Bose–Hubbard model on the honeycomb lattice with second neighbours at filling 1

Each site of the infinite honeycomb lattice with second neighbours (short bonds to first and long bonds to second neighbours) holds any number of bosons, n = b†b. A site has 3 short bonds and 6 long bonds.
H = −Σ_short K_ij − 0.1 Σ_long K_ij + Σ u_i, with K_ij = b_i†b_j + h.c. and u = 8n(n − 1).
Bound e, the lowest energy per site at mean density ⟨n⟩ = 1.

Bounds and percentage ranges are rounded outwards (lower ends down, upper ends up). Gaps and other percentages come from the printed numbers.

Anderson's bound writes H as a sum of overlapping cluster Hamiltonians h, each at least its lowest level. A chemical potential handles the density: replacing u by v = u − n shifts e by −1. Each h conserves N = Σ n, so small N can be diagonalized (levels at or near the minimum are rounded down, to certified floors). For the tail of large N, h is bounded by a sum of one-site floors, since ±K_ij ≤ n_i + n_j.
A short bond has h = −K₁₂ + (5/18)(v₁ + v₂). On |1, 1⟩, |2, 0⟩ (symmetrized) it is [−5/9, −2; −2, 35/9]. For N = 0…2 the lowest levels are 0, −1.278, −1.3231. For whole n the floor is (20/9)n² − 3.5n ≥ 3n − 77/18 on each end, so h ≥ 3N − 77/9, which is at least 0.4444 from N = 3 on.
A long bond has 0.1 times the h of a short bond.
So e ≥ 1 + 3/2 × (−1.3231) + 3 × (−0.1324) ≥ −1.382.

Trial states bound e from above. The best Gutzwiller product of one-site states that was found has probabilities P(0), P(1), … ≈ 0.068, 0.864, 0.067, 0.001, <0.001, … with |⟨b⟩| = 0.59. From its unrounded amplitudes, on-site energy 1.0993 and hopping −1.2692 give e ≤ −0.169. Products of clusters of 2 sites, holding 1/3 of the short bonds, give −0.231. Those of 3 sites, holding 4/9 of the short bonds and 1/9 of the long bonds, give −0.256. Those of 4 sites, holding 1/2 of the short bonds and 1/4 of the long bonds, give −0.272. A pair gas starts from n = 1 everywhere, with energy 0. Exciting a bond to (|2, 0⟩ + |0, 2⟩)/√2 costs Δ = 16, with matrix element τ = 2 and 0.2 on short and long bonds. Let ψ be the square root of a distribution that excites disjoint bonds with weight y² each, y = 0.12 and 0.012. As ψ ≥ 0 and no off-diagonal element of H is positive, other hops can be dropped, and a bond that is excited with probability w adds at most w(Δ − 2τ/y). The monomer–dimer recursion gives w ≥ 0.01342 and 0.0001324. With 3/2 and 3 bonds per site that adds at most −0.355, so e ≤ −0.355.

In the table, a cluster's bonds first have equal weights within a class, each with its share of its ends. Then each u, n and bond gets its own weight. The chemical potential is optimized for every entry. Sectors up to the listed N are certified one by one, on symmetric states, which hold the lowest level by Perron–Frobenius. A star is all the bonds at one site. A 4-clique is four mutually bonded sites. An asterisk means that the tail's floor is reached, so a higher N could do better. Gaps from the reweighted bounds to −0.355 are relative to T = 0.684, the size of the retained hopping energy in the pair gas.
clusters | sites | N ≤ | states in the largest sector | e ≥ (equal) | e ≥ (reweighted) | gap | seconds
bonds | 2, 2 | 24 | 13 | −1.382 | −1.382 | 150% | 0.1
triangles | 3, 3, 3 | 6 | 16 | −1.029 | −0.985 | 92% | 0.1
4-cliques | 4 | 8 | 41 | −0.824 | −0.796 | 64% | 0.07
stars | 10 | 27 | 171645 | −0.666 | −0.605* | 37% | 320

For the stars, leaving the weights of n or of u unoptimized gives −0.636 or −0.665. With all weights free, also making equivalent sites agree on every P(n) up to n = 4 gives −0.602. Thus −0.602 ≤ e ≤ −0.355, and the Gutzwiller bound is too high by 27% to 64% of T.

With the hopping scaled by s, using reweighted 4-cliques:
s | e ≥ | Gutzwiller e ≤ | its largest |⟨b⟩|
1/4 | −0.038 | 0.000 | 0
1/2 | −0.169 | 0.000 | 0
3/4 | −0.418 | 0.000 | 0
5/4 | −1.292 | −0.579 | 0.73
3/2 | −1.882 | −1.116 | 0.80
2 | −3.246 | −2.398 | 0.87
As e is concave in s, the true hopping energy at s = 1 is at least (−3.246 + 0.355)/1 = −2.891 and at most (−0.355 + 0.038)/0.75 < −0.422.